Searching for the best lower bound from a fixed number of operators: two C–H σ bonds and one Ge–C π bond of germene with its C–H4 bond stretched to 1.90 Å

Germene (CH₄Ge, SMILES C=[GeH2]), with its C–H4 bond stretched from 1.08 to 1.90 Å. Bond lengths in Å: C–Ge 1.80; C–H3 1.08. We keep 6 electrons in 6 localized RHF/def2-SVP orbitals, and freeze the other 36. Filled in the mean field: 1 = σ(C–H3), 2 = σ(C–H4), 3 = π(C–Ge). Empty: 4 = π*(C–Ge), 5 = σ*(C–H4), 6 = σ*(C–H3).

Let a_p and b_p remove an up and a down electron from orbital p, and E_pq = a_p†a_q + b_p†b_q. Then H = Σ h_pq E_pq + ½ Σ (pq|rs) (E_pq E_rs − δ_qr E_ps) is defined by these rounded integrals, with h_pq = h_qp and (pq|rs) = (qp|rs) = (rs|pq). Any others are set to zero. That can drop small repulsion integrals, apart from their mean field, which we add to h. With that and the rounding, this H is only a model of the active space. Energies are in millihartree.
h11 = −2765, h22 = −2092, h33 = −1981, h44 = −1710, h55 = −1985, h66 = −1843, h12 = −59, h13 = −12, h15 = −43, h16 = −249, h23 = −32, h24 = 15, h25 = −392, h26 = −36, h34 = −481, h45 = 10, h46 = −15, h56 = −17
(11|11) = 703, (11|22) = 333, (11|33) = 361, (11|44) = 342, (11|55) = 381, (11|66) = 641, (22|22) = 457, (22|33) = 294, (22|44) = 275, (22|55) = 473, (22|66) = 328, (33|33) = 379, (33|44) = 358, (33|55) = 322, (33|66) = 354, (44|44) = 365, (44|55) = 305, (44|66) = 336, (55|55) = 526, (55|66) = 378, (66|66) = 642
(12|12) = 17, (13|13) = 22, (14|14) = 23, (15|15) = 24, (16|16) = 150, (23|23) = 12, (25|25) = 159, (26|26) = 13, (34|34) = 112, (35|35) = 12, (36|36) = 14, (45|45) = 13, (46|46) = 15, (56|56) = 20
(11|16) = 12, (11|25) = 123, (11|26) = 26, (11|34) = 134, (11|45) = −12, (22|12) = 20, (22|15) = 22, (22|16) = 60, (22|23) = 14, (22|24) = −15, (22|25) = −12, (22|34) = 84, (33|16) = 65, (33|25) = 88, (33|34) = 65, (33|56) = −14, (44|16) = 68, (44|25) = 85, (44|34) = 42, (55|12) = 18, (55|15) = 20, (55|16) = 84, (55|23) = 14, (55|24) = −16, (55|34) = 109, (66|25) = 122, (66|26) = 22, (66|34) = 130
(12|15) = 19, (12|16) = 15, (12|56) = 13, (13|14) = 21, (13|36) = 13, (13|46) = 15, (14|36) = 14, (14|46) = 16, (15|56) = 18, (16|25) = 42, (16|34) = 44, (25|34) = 49, (26|56) = 14, (36|46) = 14

E₀ is the lowest energy of this finite-basis H for 6 electrons with total spin 0. ⟨H⟩ is linear in the moments γ_pq = ⟨E_pq⟩ and Γ(pq|rs) = ⟨E_pq E_rs⟩ − δ_qr γ_ps, the spin-free one- and two-electron reduced density matrices (RDMs). As H is real, we can take the state to be real, with γ_pq = γ_qp and Γ(pq|rs) = Γ(rs|pq) = Γ(qp|sr). Minimizing ⟨H⟩ over all values of the moments that meet a chosen set of necessary conditions is a semidefinite program, and gives a lower bound (the variational 2-RDM method, or bootstrap).

Our operators are the excitations E_pq, the triplet excitations M_pq = √6 b_p†a_q, the singlet pairs S_pq = b_q a_p + b_p a_q, the triplet pairs T_pq = √6 a_q a_p, the hole pairs S† and T†, and c_p = √2 a_p and c†. The square roots only clear fractions. Averaging a state over all directions of its spin leaves γ and Γ unchanged, so we always do so, for trial states too. Then γ and Γ determine the averages of our operators' products. Normal ordering gives
⟨E_pq†E_rs⟩ = δ_pr γ_qs + Γ(qp|rs)
⟨M_pq†M_rs⟩ = 3δ_pr γ_qs − Γ(qp|rs) − 2Γ(qs|rp)
⟨S_pq†S_rs⟩ = Γ(pr|qs) + Γ(ps|qr)
For holes, add 2δ_pq w_rs + 2δ_rs w_pq − δ_ps w_rq − δ_rq w_ps to each Γ(pq|rs), where w = δ − γ.

The N-representability conditions that we impose are:
- Sum rules, two for the number of electrons and one for the total spin: Σ γ_pp = 6, Σ_r Γ(pq|rr) = 5γ_pq and Σ_r Γ(pr|rq) = −γ_pq.
- Box bounds: 0 ≤ γ_pp ≤ 2, 0 ≤ Γ(pp|qq) ≤ 4, and any other γ is within ±1 and Γ within ±2.
- ⟨A†A⟩ ≥ 0 for each single operator A above.
- The square O†O has ⟨O†O⟩ ≥ 0 for every real combination O of the operators in a chosen basis, so that their moment matrix ⟨A†B⟩ is positive semidefinite. It has a block for each type of operator, and the constant 1 counts as type E. Complete blocks give the P (S, T), Q (S†, T†) and G (E, M) conditions.

This H is small enough to diagonalize, so we do that first. To make a trial state, we take the main kets of the exact lowest state, and optimize and round their amplitudes. This trial state, which we don't normalize, gives an upper bound. In its kets, pq creates the singlet pair a_p†b_q† + a_q†b_p†, and pp creates a_p†b_p†.
ψ = 100|11 22 33⟩ − 25|11 33 55⟩ − 24|11 22 44⟩ − 8|22 33 66⟩ + 7|11 44 55⟩ − 3|11 25 34⟩ − 2|11 22 34⟩ + 2|13 22 46⟩ − 2|16 25 33⟩ + 2|22 44 66⟩ + 2|33 55 66⟩ + |11 25 33⟩ − |11 33 56⟩ + |11 34 55⟩ − |13 46 55⟩ − |16 22 34⟩ + |16 25 44⟩ − |22 33 44⟩ − |22 33 55⟩
Its energy is U ≈ −8379.113, and its correlation energy, counted from its first ket, is 92. The orbitals hold 1.98, 1.87, 1.88, 0.12, 0.13 and 0.02 electrons. By the gap we mean U minus the lower bound, and by a gain or loss a rise or fall of the lower bound. We also solve with complete blocks beforehand, and use that bound and E₀ to judge our progress and decide when to stop.

We start with the operators that come nearest to annihilating ψ, those whose ⟨A†A⟩ in ψ is under 0.7 times its average over all states with this number and spin:
Block E: all but the constant, E11, E22, E33, E41, E42, E43, E51, E52, E53, E61, E62 and E63
Block M: all but M41, M42, M43, M51, M52, M53, M61, M62 and M63
Block S: all but S11, S12, S13, S22, S23 and S33
Block S†: all but S44†, S45†, S46†, S55†, S56† and S66†
Block T: all but T12, T13 and T23
Block T†: all but T45†, T46† and T56†
Block c: c4, c5, c6
Block c†: c1†, c2†, c3†
The bound is then −9905.

We may add 11 operators, and want the smallest gap. We first choose them greedily. At each step we look for single operators or small groups that would rule out the current minimizer, and shortlist them, mainly by cheap estimates that use ψ. We try each candidate by solving again, and keep the one that raises the bound most per operator. Those that we show or work through are picked afterwards: the winner, and a sample that favours large gains and violations. Choices are made before rounding, and ties or very near ties are broken arbitrarily. Gains, losses and computed bounds follow from the rounded gaps, so a very small gain or loss shows as zero. Moments, matrix entries, weights and other diagnostics are each rounded from unrounded values, so they can disagree in the last digits, or show as zero when small. Numbers are computed in floating point unless they are called proved. Proved bounds are rounded outwards, and the windows between them come from the printed numbers, as do percentages. By the minimizer we mean the optimal moments, taken near their analytic centre if they aren't unique.

The dual solution is a certificate: it writes ⟨H⟩ as the bound plus nonnegative terms, such as weighted squares. A term's slack is its value in ψ, so the slacks add up to the gap and show where the bound, or ψ, falls short. In a tight certificate, an operator's square can therefore have a large weight only if the operator nearly annihilates ψ. A certificate's split into squares isn't unique, so squares that we quote in different places can come from different splits.

Step 1. The gap is 1526. We try 30 candidates, and show 10.
Slack in each block or other part of the certificate, leaving out any that rounds to zero: box bounds 1445, single operators 10, E 22, M 12, S 16, S† 16, T 2, T† 3.
Terms with most slack, taking at most one from each block: 150(2 + Γ(16|16)) has 276; 159(2 + Γ(25|25)) has 243; 98(2 + Γ(25|34)) has 185.
(a) The minimizer has Γ(15|15) = −2 (−0.02 in ψ; coefficient 24 in ⟨H⟩, counting every term with this moment), γ11 = 2, γ55 = 0, Γ(11|11) = 2 and Γ(55|55) = 0. For O = S11† + 0.6 S55†,
⟨O†O⟩ = [4 − 4γ11 + 2Γ(11|11)] + 0.36[4 − 4γ55 + 2Γ(55|55)] + 2.4Γ(15|15) = 0.00 + 1.44 − 4.80 = −3.36, against 1.3 in ψ.
Adding S55† would constrain Γ(25|25), Γ(15|15) and Γ(35|35), whose box-bound terms have slack 243 + 48 + 24 = 315. It gains 335.
(b) The minimizer has Γ(16|25) = −2 (−0.08 in ψ; coefficient 84 in ⟨H⟩), Γ(25|25) = −2 (−0.47 in ψ; coefficient 159 in ⟨H⟩), γ22 = 2, γ66 = 0, Γ(16|52) = 0, Γ(16|61) = 0 and Γ(25|52) = 0. For O = E16 + E25 + E52,
⟨O†O⟩ = [γ66 + Γ(16|61)] + [γ55 + Γ(25|52)] + [γ22 + Γ(25|52)] + 2Γ(16|52) + 2Γ(16|25) + 2Γ(25|25) = 0.00 + 0.00 + 2.00 + 0.00 − 4.00 − 4.00 = −6.00, against 1.0 in ψ.
Adding E52 would constrain Γ(25|25), Γ(25|34) and Γ(16|25), whose box-bound terms have slack 243 + 185 + 161 = 589. It gains 598.
(c) The minimizer has Γ(34|34) = −2 (−0.45 in ψ; coefficient 112 in ⟨H⟩) and Γ(14|36) = −2 (−0.02 in ψ; coefficient 28 in ⟨H⟩). For A = M16, B = M34 and C = M43,
⟨A†A⟩ = 3γ66 − 2Γ(11|66) − Γ(16|61) = 0
⟨A†B⟩ = −2Γ(13|46) − Γ(16|43) = 0, ⟨B†B⟩ = 3γ44 − 2Γ(33|44) − Γ(34|43) = 0
⟨A†C⟩ = −2Γ(14|36) − Γ(16|34) = 6, ⟨B†C⟩ = −3Γ(34|34) = 6, ⟨C†C⟩ = 3γ33 − 2Γ(33|44) − Γ(34|43) = 6
So O = A + B − C has ⟨O†O⟩ = −18, against 3.1 in ψ.
Adding M43 would constrain Γ(25|34), Γ(34|34), Γ(16|34) and Γ(14|36), whose box-bound terms have slack 185 + 173 + 169 + 55 = 582. It gains 267.
Gains from other candidates: E43 → 534; M41 → 235; M61 → 358; S11 → 375; S13 → 115; S46† → 115; S66† → 335.
We keep E52, which moves an electron from σ(C–H4) to σ*(C–H4). To see why E25 and E52 go together, note that E25|11 33 55⟩ = E52|11 22 33⟩. These kets have amplitudes −25 and 100 in ψ, so they cancel in E25 + 0.25 E52. Its square averages to 0.011 in ψ, against 0.13 for E25 alone. The new certificate has E52 in the square of E25 + 0.62 E34 + 0.57 E52 + 0.53 E16 + …, with weight 140, and its cross terms with E52 supply all of the coefficient 159 of Γ(25|25) in ⟨H⟩.

In tables, O combines the new operators, and perhaps some already in the basis, so that its square has a negative average at the minimizer.

Step 2. The gap is 928. We try 27 candidates, and show 8.
Terms with most slack: 150(2 + Γ(16|16)) has 276; 112(2 + Γ(34|34)) has 173.
The minimizer has Γ(26|26) = −2 (0.00 in ψ; coefficient 13 in ⟨H⟩), γ22 = 1.80, γ66 = 0.01 and Γ(26|62) = −0.01. For O = E26 + 0.6 E62,
⟨O†O⟩ = [γ66 + Γ(26|62)] + 0.36[γ22 + Γ(26|62)] + 1.2Γ(26|26) = 0.00 + 0.64 − 2.40 = −1.76, against 0.67 in ψ.
Adding E62 would constrain Γ(26|26), whose box-bound term has slack 26. It gains 25. The new minimizer satisfies this square mainly by moving Γ(26|26) from −2 to −0.12.
Other candidates:
add | O | ⟨O†O⟩ | in ψ | gain
E11, E43, E61 | E34 + 0.6 E43 − 0.5 E11 + 0.4 E61 | −5.0 | 1.6 | 621
E61 | E16 + 0.6 E61 | −1.7 | 0.54 | 413
M43 | M16 − 0.6 M43 | −5.2 | 1.9 | 231
M61 | M16 − 0.6 M61 | −5.0 | 1.6 | 324
M62 | M26 − 0.6 M62 | −5.3 | 2.0 | 25
S44†, S55†, S66† | S11† + 0.5 S44† + 0.5 S55† + 0.4 S66† | −9.0 | 2.2 | 621
S46† | S13† + 0.8 S46† | −5.2 | 1.0 | 108
We keep E61, which moves an electron from σ(C–H3) to σ*(C–H3).

Step 3. The gap is 515. We try 27 candidates, and show 7.
Slack by part: box bounds 402, E 79, M 9, S 10, S† 13, T 1, T† 1.
Terms with most slack: 112(2 + Γ(34|34)) has 173; the square of E34 + 0.87 E16 + 0.76 E25 + 0.58 E52 + … with weight 94 has 58.
(a) The minimizer has Γ(14|36) = −2 (−0.02 in ψ; coefficient 28 in ⟨H⟩), γ11 = 1.95, γ66 = 0.05, Γ(14|41) = −0.29 and Γ(36|63) = −0.05. For O = E36 + 0.7 E41,
⟨O†O⟩ = [γ66 + Γ(36|63)] + 0.49[γ11 + Γ(14|41)] + 1.4Γ(14|36) = 0.00 + 0.81 − 2.80 = −1.99, against 0.89 in ψ.
Adding E41 would constrain Γ(14|36) and Γ(14|14), whose box-bound terms have slack 55 + 46 = 101. It gains 97.
(b) The minimizer has Γ(35|35) = −2 (0.00 in ψ; coefficient 12 in ⟨H⟩), Γ(36|36) = −2 (0.00 in ψ; coefficient 14 in ⟨H⟩), Γ(33|33) = 1.49, Γ(55|55) = 0.05, Γ(56|56) = −0.01 and Γ(66|66) = 0.00. For O = S33 + 0.9 S55 + 0.9 S66,
⟨O†O⟩ = 2Γ(33|33) + 1.62Γ(55|55) + 1.62Γ(66|66) + 3.6Γ(35|35) + 3.6Γ(36|36) + 3.24Γ(56|56) = 2.98 + 0.08 + 0.00 − 7.20 − 7.20 − 0.03 = −11.37, against 4.0 in ψ.
Adding S33 would constrain Γ(34|34), Γ(36|36) and Γ(35|35), whose box-bound terms have slack 173 + 28 + 24 = 225. It gains 211.
Gains from other candidates: E43 → 197; M41 → 100; M43 → 199; M61 → 40; S44† → 201.
We keep S33, which takes a singlet pair from π(C–Ge). Note that S44|11 22 44⟩ = S33|11 22 33⟩. These kets have amplitudes −24 and 100 in ψ, so they cancel in S44 + 0.24 S33. Its square averages to 0.0013 in ψ, against 0.22 for S44 alone. The new certificate has S33 in the square of S44 + 0.56 S33 + 0.19 S16 + 0.13 S66 + …, with weight 50, and its cross terms with S33 supply all of the coefficient 112 of Γ(34|34) in ⟨H⟩.

Step 4. The gap is 304. We try 24 candidates.
Terms with most slack: the square of E34 + 0.89 E16 + 0.82 E25 + 0.62 E52 + … with weight 84 has 62; 28(2 + Γ(14|36)) has 55; 24(2 + Γ(15|15)) has 48.
The off-diagonal moments that lower the minimizer's energy most, relative to ψ, are Γ(11|25) = −0.47 (0.03 in ψ; coefficient 246 in ⟨H⟩), Γ(25|33) = −0.51 (0.03 in ψ; coefficient 176 in ⟨H⟩) and Γ(11|34) = −0.30 (−0.06 in ψ; coefficient 268 in ⟨H⟩).
As a check, we then solve for each operator not yet in block E, with these gains: the constant → 4; E11 → 5; E22 → 2; E33 → 5; E41 → 95; E42 → 0; E43 → 57; E51 → 41; E53 → 0; E62 → 24; E63 → 51.
And for each not yet in block M: M41 → 107; M42 → 0; M43 → 60; M51 → 45; M52 → 12; M53 → 1; M61 → 37; M62 → 25; M63 → 60.
And for each not yet in block S: S11 → 97; S12 → 0; S13 → 69; S22 → 50; S23 → 0.
And for each not yet in block S†: S44† → 51; S45† → 0; S46† → 66; S55† → 73; S56† → 0; S66† → 34.
And for each not yet in block T: T12 → 0; T13 → 16; T23 → 0.
And for each not yet in block T†: T45† → 0; T46† → 14; T56† → 0.
The best of these is also the best of our candidates. We keep M41, which moves an electron from σ(C–H3) to π*(C–Ge) and flips its spin.

Step 5. The gap is 196.8. We try 24 candidates, and show 9.
Terms with most slack: 24(2 + Γ(15|15)) has 48; the square of E25 + 0.88 E16 + 0.75 E34 + 0.68 E52 + … with weight 93 has 41; 13(2 + Γ(26|26)) has 26.
(a) The minimizer has Γ(15|15) = −2 (−0.02 in ψ; coefficient 24 in ⟨H⟩), γ11 = 1.89, γ55 = 0.23, Γ(11|11) = 1.81 and Γ(55|55) = 0.06. For O = S11† + 0.7 S55†,
⟨O†O⟩ = [4 − 4γ11 + 2Γ(11|11)] + 0.49[4 − 4γ55 + 2Γ(55|55)] + 2.8Γ(15|15) = 0.06 + 1.57 − 5.60 = −3.97, against 1.8 in ψ.
Adding S55† gains 68.8.
(b) The minimizer has Γ(26|26) = −2 (0.00 in ψ; coefficient 13 in ⟨H⟩), γ22 = 1.76, γ66 = 0.11, Γ(22|66) = 0.17 and Γ(26|62) = −0.06. For O = M26 − 0.7 M62,
⟨O†O⟩ = [3γ66 − 2Γ(22|66) − Γ(26|62)] + 0.49[3γ22 − 2Γ(22|66) − Γ(26|62)] + 4.2Γ(26|26) = 0.05 + 2.45 − 8.40 = −5.90, against 2.7 in ψ.
Adding M62 gains 25.3.
(c) For O = E26 + 0.7 E62,
⟨O†O⟩ = [γ66 + Γ(26|62)] + 0.49[γ22 + Γ(26|62)] + 1.4Γ(26|26) = 0.05 + 0.83 − 2.80 = −1.92, against 0.91 in ψ.
Adding E62 gains 24.3.
Gains from other candidates: E43 → 26.7; E51 → 38.6; M51 → 44.5; M52 → 7.8; S11 → 60.7; S44† → 4.5.
We keep S55†, which puts a singlet pair into σ*(C–H4). Note that S22†|11 33 55⟩ = S55†|11 22 33⟩. These kets have amplitudes −25 and 100 in ψ, so they cancel in S22† + 0.25 S55†. Its square averages to 0.0016 in ψ, against 0.24 for S22† alone. The new certificate has S55† in the square of S22† − 0.45 S25† + 0.41 S11† + 0.28 S55† + …, with weight 52, and its cross terms with S55† supply all of the coefficient 24 of Γ(15|15) in ⟨H⟩.

Steps 6 to 11, showing only what we keep:
step | gap | add | O | ⟨O†O⟩ | in ψ | gain
6 | 128.0 | S66† | S22† + 0.7 S66† | −3.5 | 2.2 | 39.0
7 | 89.0 | E43 | E25 + 0.9 E34 + 0.6 E43 + 0.5 E52 | −0.83 | 0.30 | 34.2
8 | 54.8 | S22 | S55 + 0.3 S22 | −0.21 | 0.010 | 14.8
9 | 40.0 | M43 | M16 − 0.3 M43 | −0.54 | 0.47 | 13.1
10 | 26.91 | S11 | S66 + 0.1 S11 | −0.061 | 0.0019 | 5.34
11 | 21.57 | M61 | M16 + 0.8 M34 − 0.3 M43 − 0.2 M61 | −0.21 | 0.11 | 3.48

With 11 operators added, the bound is −8397.20 and the gap is 18.09.

Later choices can make earlier ones redundant, so we next try swaps. We take out each of the added operators in turn, try up to 20 likely others in its place, and list the best of them. For up to seven rounds we make the best swap, unless it gains very little. After the first round, a table may show only the best swap and a random sample of the others.

Swap 1. The gap is 18.09.
Terms with most slack: the square of E34 + 0.98 E16 + 0.63 E25 + 0.36 E43 + … with weight 85 has 3.6; the square of M14 − 0.82 M13 + 0.33 M36 − 0.11 M12 + … with weight 25 has 1.5.
take out | gap without it | put in | gap then
E43 | 67.1 | M63 | 64.4
E52 | 74.4 | S44† | 71.9
E61 | 29.23 | S44† | 27.01
M41 | 19.57 | S44† | 15.46
M43 | 30.4 | S13 | 20.90
M61 | 21.57 | S44† | 19.19
S11 | 23.34 | S44† | 19.43
S22 | 30.6 | S44† | 28.23
S33 | 25.24 | S44† | 19.08
S55† | 37.5 | S44† | 33.1
S66† | 21.54 | S44† | 18.87
Without M41, the minimizer has Γ(33|33) = 1.75 (1.88 in ψ), Γ(14|14) = −0.22 (−0.02 in ψ; coefficient 23 in ⟨H⟩), γ11 = 1.97, γ33 = 1.839, γ44 = 0.16, Γ(11|11) = 1.96, Γ(13|13) = −0.007, Γ(34|34) = −0.46 and Γ(44|44) = 0.15. For O = S33† + 0.7 S11† + 0.3 S44†,
⟨O†O⟩ = [4 − 4γ33 + 2Γ(33|33)] + 0.49[4 − 4γ11 + 2Γ(11|11)] + 0.09[4 − 4γ44 + 2Γ(44|44)] + 2.8Γ(13|13) + 1.2Γ(34|34) + 0.84Γ(14|14) = 0.14 + 0.02 + 0.33 − 0.02 − 0.55 − 0.18 = −0.26, against 0.023 in ψ.
We swap M41 for S44†.

Swap 2. The gap is 15.46.
Off the diagonal, the energy is lowered most by Γ(25|34) = −0.25 (−0.11 in ψ; coefficient 98 in ⟨H⟩), γ25 = 0.031 (0.014 in ψ; coefficient −784 in ⟨H⟩), Γ(11|34) = −0.11 (−0.06 in ψ; coefficient 268 in ⟨H⟩) and Γ(16|16) = −0.21 (−0.16 in ψ; coefficient 150 in ⟨H⟩).
take out | gap without it | put in | gap then
E43 | 72.4 | S46† | 65.7
E52 | 71.9 | M62 | 70.7
E61 | 27.44 | S46† | 26.70
M43 | 34.2 | S46† | 17.32
M61 | 19.55 | S46† | 17.20
S11 | 19.73 | S46† | 18.49
S22 | 28.45 | E22 | 25.08
S33 | 19.21 | E63 | 18.49
S44† | 19.57 | M41 | 18.09
S55† | 33.2 | E11 | 28.88
S66† | 19.04 | M52 | 18.66
These swaps would gain very little, if anything, so we stop.

A greedy search favours the blocks that it has already opened. So for each block that lacks more than 6 operators at the start, we also try filling it first, and using the others only once it stops gaining. In both stages we undo any last steps that gain little per operator. These are the operators picked, with the gap after each:
Block E first: E52 → 928; E61 → 515; E43 → 318; E41 → 224.9; E51 → 185.2; E63 → 153.6; E62 → 129.2; E53 → 111.0; E22 and E33 → 79.4; the constant → 63.7.
Block M first: M61 → 1168; M52 → 950; M43 → 783; M51 → 628; M41 → 482; M53 → 376; M63 → 337; M62 → 300; M42 → 283.2; E52 → 140.4; E43 → 83.5.
We also try a beam search, with a tighter shortlist. It extends each basis by only its most promising candidates, and keeps the best four such bases of each size, counting those with equal gaps as one. It picks these, with the gap after each: E52 → 928; S11 → 570; E43 → 234.4; E63 → 156.1; S55† → 98.5; S22 → 58.8; E61 → 42.3; S33 → 28.99; E11, E22 and E33 → 16.17.

We can also work downwards, by completing blocks and then repeatedly dropping the new operators that the certificate needs least, until few enough are left:
blocks completed | new operators | gap with them all | left after pruning | gap
all | 46 | 7.40 | 1, E22, E33, E43, E52, E61, M61, S11, S22, S33, S55† | 30.3
We also try completing block E, but even that doesn't beat the greedy choice, so we don't prune it.

The best choice that we kept is E43, E52, E61, M43, M61, S11, S22, S33, S44†, S55† and S66†, with a gap of 15.46 against the greedy 18.09. It has 10 operators in common with the greedy choice.

Completing every block, which gives all of P, Q and G, would leave a gap of 7.40. Adding the T1 and T2 conditions as well, ⟨O†O + OO†⟩ ≥ 0 for every cubic O, would leave 1.477.

The sum-of-squares certificate for the conditions that we chose, rounded to rational numbers and verified in exact arithmetic, proves E₀ ≥ −8394.57. These are some of its main squares:
weight | operator | slack
222 | E16 + 0.21 E34 + 0.18 E25 + 0.14 E52 + … | 1.6
96 | E34 + 0.34 E25 + 0.28 E43 + 0.24 E66 + … | 1.9
84 | E25 + 0.24 E52 + 0.12 E66 + 0.12 E43 + … | 1.2
52 | S25 − 0.77 S55 − 0.21 S22 + 0.14 S66 + … | 0.8
48 | S22† − 0.81 S25† + 0.24 S55† − 0.09 S24† + … | 0.5
40 | M16 − 0.31 M66 − 0.29 M44 − 0.28 M55 + … | 1.0
Since E16 takes an electron from the nearly empty σ*(C–H3), it nearly annihilates ψ, and its square averages to only 0.019 there.

With the trial state, we have proved −8394.57 ≤ E₀ ≤ −8379.11, a window of 15.46, or 17% of ψ's correlation energy. Our earlier diagonalization gave E₀ ≈ −8380.29, so the lower bound is off by 14.28 and the upper by 1.18.